Certified bond orders and spin densities of a seven-site cluster with 10 bonds in the Hubbard model

The seven sites have one orbital each, and the 10 bonds are 1–2–3–4, 5–6, 1–3, 1–4, 2–4, 2–5, 3–5 and 5–7. The Hamiltonian is H = −t Σ hᵢⱼ + Σ εᵢnᵢ + U Σ nᵢ↑nᵢ↓, where hᵢⱼ = Σσ (c†ᵢσ cⱼσ + h.c.) hops along a bond. Here t = 1 and U = 3, so energies are in units of t. The site energy εᵢ is −1 on sites 6 and 7, and 0 elsewhere.

Consider the lowest state of this finite lattice model with five electrons and total spin S = Sᶻ = 1/2, or the equal mixture if there are several. We bound its expectation values of 12 local operators X, such as h₅₆, Sᶻ₆, n₁↑n₁↓ and S₅·S₆. A bond's order is ⟨hᵢⱼ⟩/2.

Bounds are rounded outwards (lower ones down, upper ones up). Ratios and percentages come from the printed numbers.

The one-electron levels are −3.422, −1.847, −1, 0.326, 1 (twice) and 1.943, so five free electrons leave an open shell, with one in the orbital at −1. Site by site, the frontier orbital is (0, 0, 0, 0, 0, 0.71, −0.71) at −1. A Lanczos vector of spin 1/2 over 735 determinants shows that the lowest doublet has ⟨H⟩ ≤ −9.5475, against −9.1518 for the best determinant found, a correlation energy of 0.3957. So that doublet's ⟨X⟩ lies between the least and greatest values over all moments that obey its ceiling on ⟨H⟩, make ⟨A†B⟩ a positive semidefinite matrix, and have ⟨A†Z⟩ = 0 for Z = Σnᵢ − 5 and the total Sᶻ − 1/2 and S⁺. They are also invariant under the eight permutations of the sites that preserve H. A and B run over 1, cᵢσ, nᵢ, nᵢ↑nᵢ↓, cᵢ↑cᵢ↓ and the spins Sᵢ and the families below, together with adjoints, spin-rotated images and i ↔ j.

level | added | moments | ⟨H⟩ ≥ | room under the ceiling | room/correlation energy | seconds for all X
1 | nᵢ↓cᵢ↑ on the 7 sites | 168 | −9.7639 | 0.2164 | 55% | 2.0
2 | Sᶻᵢcⱼ↑ + S⁻ᵢcⱼ↓ on the 10 bonds; Sᶻᵢcₖ↑ + S⁻ᵢcₖ↓ on the 7 pairs i, k two bonds apart | 564 | −9.5710 | 0.0235 | 5.9% | 13
3 | c†ⱼ↓cᵢ↑cᵢ↓ on the 10 bonds; c†c and cc on all 21 pairs (the D, Q and G conditions); nᵢcⱼ↑ on the 10 bonds | 1375 | −9.5503 | 0.0028 | 0.71% | 96
4 | stationarity conditions, ⟨[H, A†B]⟩ = 0, true of any eigenstate, for A and B of the form cᵢ↑ or nᵢ↓cᵢ↑ | 1375 | −9.5500 | 0.0025 | 0.63% | 90

Each end of each interval on ⟨X⟩ has its own verified certificate.

X | free electrons | level 1 | level 2 | level 3 | level 4 | symmetry-averaged trial state
h₁₂ | 0.929 | [0.63, 0.97] | [0.822, 0.915] | [0.8633, 0.8939] | [0.8765, 0.8829] | 0.8803
h₁₄ | 0.974 | [0.60, 1.40] | [0.94, 1.15] | [1.0071, 1.0763] | [1.0381, 1.0441] | 1.0418
h₂₃ | 1.019 | [0.60, 1.33] | [0.916, 1.097] | [0.9725, 1.0344] | [1.0002, 1.0050] | 1.0035
h₂₅ | 0.520 | [0.28, 0.92] | [0.46, 0.69] | [0.5267, 0.6008] | [0.5570, 0.5674] | 0.5619
h₅₆ | 1.248 | [0.66, 1.27] | [0.962, 1.157] | [1.0394, 1.1056] | [1.0692, 1.0774] | 1.0744
h₅₆ − h₂₅ | 0.728 | [−0.16, 0.91] | [0.31, 0.67] | [0.4493, 0.5685] | [0.5025, 0.5200] | 0.5125
Sᶻ₅ | 0.000 | [−0.22, 0.23] | [−0.104, −0.036] | [−0.0862, −0.0703] | [−0.0803, −0.0760] | −0.0790
Sᶻ₆ | 0.250 | [0.07, 0.35] | [0.268, 0.319] | [0.2976, 0.3052] | [0.2995, 0.3029] | 0.3019
n₁↑n₁↓ | 0.059 | [0.004, 0.093] | [0.025, 0.056] | [0.0352, 0.0456] | [0.0399, 0.0409] | 0.0404
n₅↑n₅↓ | 0.127 | [0.00, 0.22] | [0.062, 0.133] | [0.0847, 0.1092] | [0.0958, 0.0980] | 0.0973
S₂·S₅ | −0.025 | [−0.50, 0.50] | [−0.074, −0.014] | [−0.0475, −0.0318] | [−0.0425, −0.0357] | −0.0388
S₅·S₆ | −0.146 | [−0.55, 0.54] | [−0.317, −0.232] | [−0.2929, −0.2656] | [−0.2816, −0.2779] | −0.2798

Level 2 proves that ⟨h₅₆⟩ > ⟨h₂₅⟩, that the interaction lowers ⟨n₁↑n₁↓⟩, that the interaction lowers ⟨S₅·S₆⟩ and that the spin density on site 5 is negative. Subtracting level 4's intervals of h₅₆ and h₂₅ would give [0.5018, 0.5204], 1.06 times as wide as bounding the difference itself.

A worse trial state raises the ceiling. At level 3 the interval for h₂₅ then grows like this:

ceiling raised by | room | interval | width/√room
0 | 0.0028 | [0.5267, 0.6008] | 1.4
0.003 | 0.0058 | [0.5102, 0.6170] | 1.4
0.008 | 0.0108 | [0.4903, 0.6361] | 1.4
0.04 | 0.0428 | [0.4160, 0.7058] | 1.4

From the first row to the third, the width goes as the room to the power 0.50, near the ½ expected if the least energy at fixed ⟨X⟩ is quadratic in ⟨X⟩.